Young-diagram inequalities for the SU(3) three-leg triangular strip

For each n ∈ ℤ, the sites aₙ, bₙ and cₙ have three states (colours), P swaps two sites, and

H = Σₙ [P(aₙ, aₙ₊₁) + P(bₙ, bₙ₊₁) + P(cₙ, cₙ₊₁) + P(aₙ, bₙ) + P(bₙ, cₙ) + P(bₙ, aₙ₊₁) + P(cₙ, bₙ₊₁)].

Bound the ground-state energy per cell, e, in exact rationals.

Bounds and percentage ranges are rounded outwards (lower ends down, upper ends up), but values after ≈ are rounded to the nearest. The gap and percentages come from the printed bounds.

Averaged over n, let x = ⟨P(aₙ, aₙ₊₁) + P(cₙ, cₙ₊₁)⟩/2, y = ⟨P(bₙ, bₙ₊₁)⟩ and z = ⟨P(aₙ, bₙ) + P(bₙ, cₙ) + P(bₙ, aₙ₊₁) + P(cₙ, bₙ₊₁)⟩/4, so that e = 2x + y + 4z. A block here is two groups of sites, with one coupling inside each and one between them. The sum P(A) of all swaps in a group equals Σ(column − row) over the boxes of its Young diagram, which has at most three rows and is written by row lengths. The swaps across are P(A; B) = P(A ∪ B) − P(A) − P(B), and α⊗β → γ gives the diagrams of A, B and A ∪ B. A block's lowest level, averaged over its images under the lattice's symmetries, is a linear inequality on the means, and a linear program combines these.

Single bonds give x ≥ −1, y ≥ −1 and z ≥ −1, so e ≥ −2 − 1 − 4 = −7. Such blocks of three gain nothing in x, y and z alone.

Blocks of four sites:
- P(a₁, b₂; b₁, a₂) is least for [11]⊗[2] → [211], at −2 + 1 − 1 = −2, tied with [2]⊗[11] → [211] and [2]⊗[2] → [22], so x + y + 2z ≥ −2 (the last optimum had −4).
- P(a₁, b₁, a₃; a₂) is least for [21]⊗[1] → [211], at −2 − 0 = −2, so 2x + z ≥ −2 (was −3).
- P(b₁, b₂; c₁, a₂) is least for [11]⊗[2] → [211], at −2 + 1 − 1 = −2, tied with [2]⊗[11] → [211] and [2]⊗[2] → [22], so z ≥ −1/2 (was −1).
Then e = (x + y + 2z) + (1/2)(2x + z) + (3/2)z ≥ −2 − 1 − 3/4 = −15/4 = −3.75. An optimal point is x = −3/4, y = −1/4, z = −1/2.

Blocks of five sites:
- P(a₁, b₁, b₂, a₃; a₂) is least for [22]⊗[1] → [221], at −2 − 0 = −2, tied with [31]⊗[1] → [311], so x + z ≥ −1 (was −5/4).
Then e = (x + y + 2z) + (x + z) + z ≥ −2 − 1 − 1/2 = −7/2 = −3.5. An optimal point is x = −1/2, y = −1/2, z = −1/2.

Blocks of six sites:
- P(b₁, c₁, a₂, c₂, a₃; b₂) is least for [32]⊗[1] → [321], at 0 − 2 = −2, tied with [41]⊗[1] → [411], so y + 4z ≥ −2 (was −5/2).
- P(b₁, c₁, a₂, c₂, b₃; b₂) is least for [32]⊗[1] → [321], at 0 − 2 = −2, tied with [41]⊗[1] → [411], so 2y + 3z ≥ −2 (was −5/2).
Then e = 2(x + z) + (1/5)(y + 4z) + (2/5)(2y + 3z) ≥ −2 − 2/5 − 4/5 = −16/5 = −3.2. An optimal point is x = −3/5, y = −2/5, z = −2/5.

Bring in the uncoupled p = ⟨P(cₙ, aₙ₊₁)⟩, q = ⟨P(aₙ, cₙ) + P(cₙ, aₙ₊₂)⟩/2 and r = ⟨P(aₙ, bₙ₊₁) + P(bₙ, cₙ₊₁) + P(bₙ, aₙ₊₂) + P(cₙ, bₙ₊₂)⟩/4, which must cancel in the end:
- 4P(b₁, c₁, a₂, c₂, a₃; b₂) + P(b₁, c₁, a₂, c₂, a₃) is least for [221]⊗[1] → [222], at 4(−3 + 2) + (−2) = −6, tied with [32]⊗[1] → [321], so x + 2y + 9z + p + q + r ≥ −3.
- −3P(b₁, c₁, c₂; a₃) + P(b₁, c₁, c₂) is least for [111]⊗[1] → [211], at −3(−2 + 3) + (−3) = −6, tied with [21]⊗[1] → [31] and [3]⊗[1] → [4], so x + z − 3p − 3q − 2r ≥ −6.
- 3P(b₁, c₂, a₃; b₂) − P(b₁, c₂, a₃) is least for [21]⊗[1] → [211], at 3(−2 − 0) − 0 = −6, tied with [3]⊗[1] → [31], so 3y + 6z − p − 2r ≥ −6.
- −2P(c₁, b₂; a₁) + P(c₁, b₂) is least for [11]⊗[1] → [21], at −2(0 + 1) + (−1) = −3, tied with [2]⊗[1] → [3], so z − 2q − 2r ≥ −3.
Then e = (7/74)(x + 2y + 9z + p + q + r) + (139/74)(x + z) + (1/37)(x + z − 3p − 3q − 2r) + (57/148)(2y + 3z) + (1/74)(3y + 6z − p − 2r) + (1/148)(z − 2q − 2r) ≥ −21/74 − 139/74 − 6/37 − 57/74 − 3/37 − 3/148 = −473/148 ≈ −3.1959. An optimal point is x = −45/74, y = −61/148, z = −29/74, p = 97/148, q = 63/148, r = 65/74.

All two-group blocks of up to six among seven consecutive sites (ordered a₁, b₁, c₁, a₂, …), with 9 unknowns, stay at −473/148. The uncoupled p, q and r were picked with hindsight, by trying subsets of the means in this program's certificate.

From above, take products of antisymmetrized blocks. A swap is −1 inside one, and between blocks its mean is the chance of equal colours. Periods of 1, 2, 3 and 4 cells were searched.
- Single sites, repeated every three cells: give colour 1 to a₁, b₂, c₃, colour 2 to b₁, c₂, a₃ and colour 3 to c₁, a₂, b₃. Then x = 0, y = 0 and z = 0, so e ≤ 0.
- Pairs, repeated every three cells: antisymmetrize b₁a₂ in colours {1, 2}, c₁c₂ in colours {1, 2} and a₃b₃ in colours {1, 2}; give colour 3 to a₁, b₂, c₃. Then x = (4×0 + 1/2 − 1)/6 = −1/12, y = (2×0 + 1/2)/3 = 1/6 and z = (8×0 − 2×1 + 2×1/2)/12 = −1/12, so e ≤ −1/3 ≈ −0.3333.
- Up to three sites, repeated every two cells: antisymmetrize a₁b₁a₂ in a singlet and c₁b₂c₂ in a singlet. Then x = (−2×1 + 2×1/3)/4 = −1/3, y = 1/3 and z = (−4×1 + 4×1/3)/8 = −1/3, so e ≤ −5/3 ≈ −1.6667.

Numerically, weighted clusters of 9 sites certify e ≥ −2.805 (1 s for the best cluster tried), and a matrix-product state of bond dimension 32 certifies e ≤ −2.307 (4 s). The gap between the rational bounds −473/148 and −5/3 is 1.53, about 33% of the best upper bound's depth below the infinite-temperature energy of 7/3. By the numerical bounds, the rational lower bound's own error is 25 to 59% of that gap.

The matrix-product state has x = −0.383, y = 0.131, z = −0.418, p = 0.853, q = 0.045 and r = 0.613 (uncertified).

With coupling J on the z bonds, e = 2x + y + 4Jz. Leaving out the uncoupled pairs, the inequalities above give:

J | optimal x, y, z | e ≥
0 to 7/8 | −1, −1, 0 | −3
7/8 to 3/2 | −3/5, −2/5, −2/5 | −8/5 − (8/5)J
3/2 to 4 | −1/2, 0, −1/2 | −1 − 2J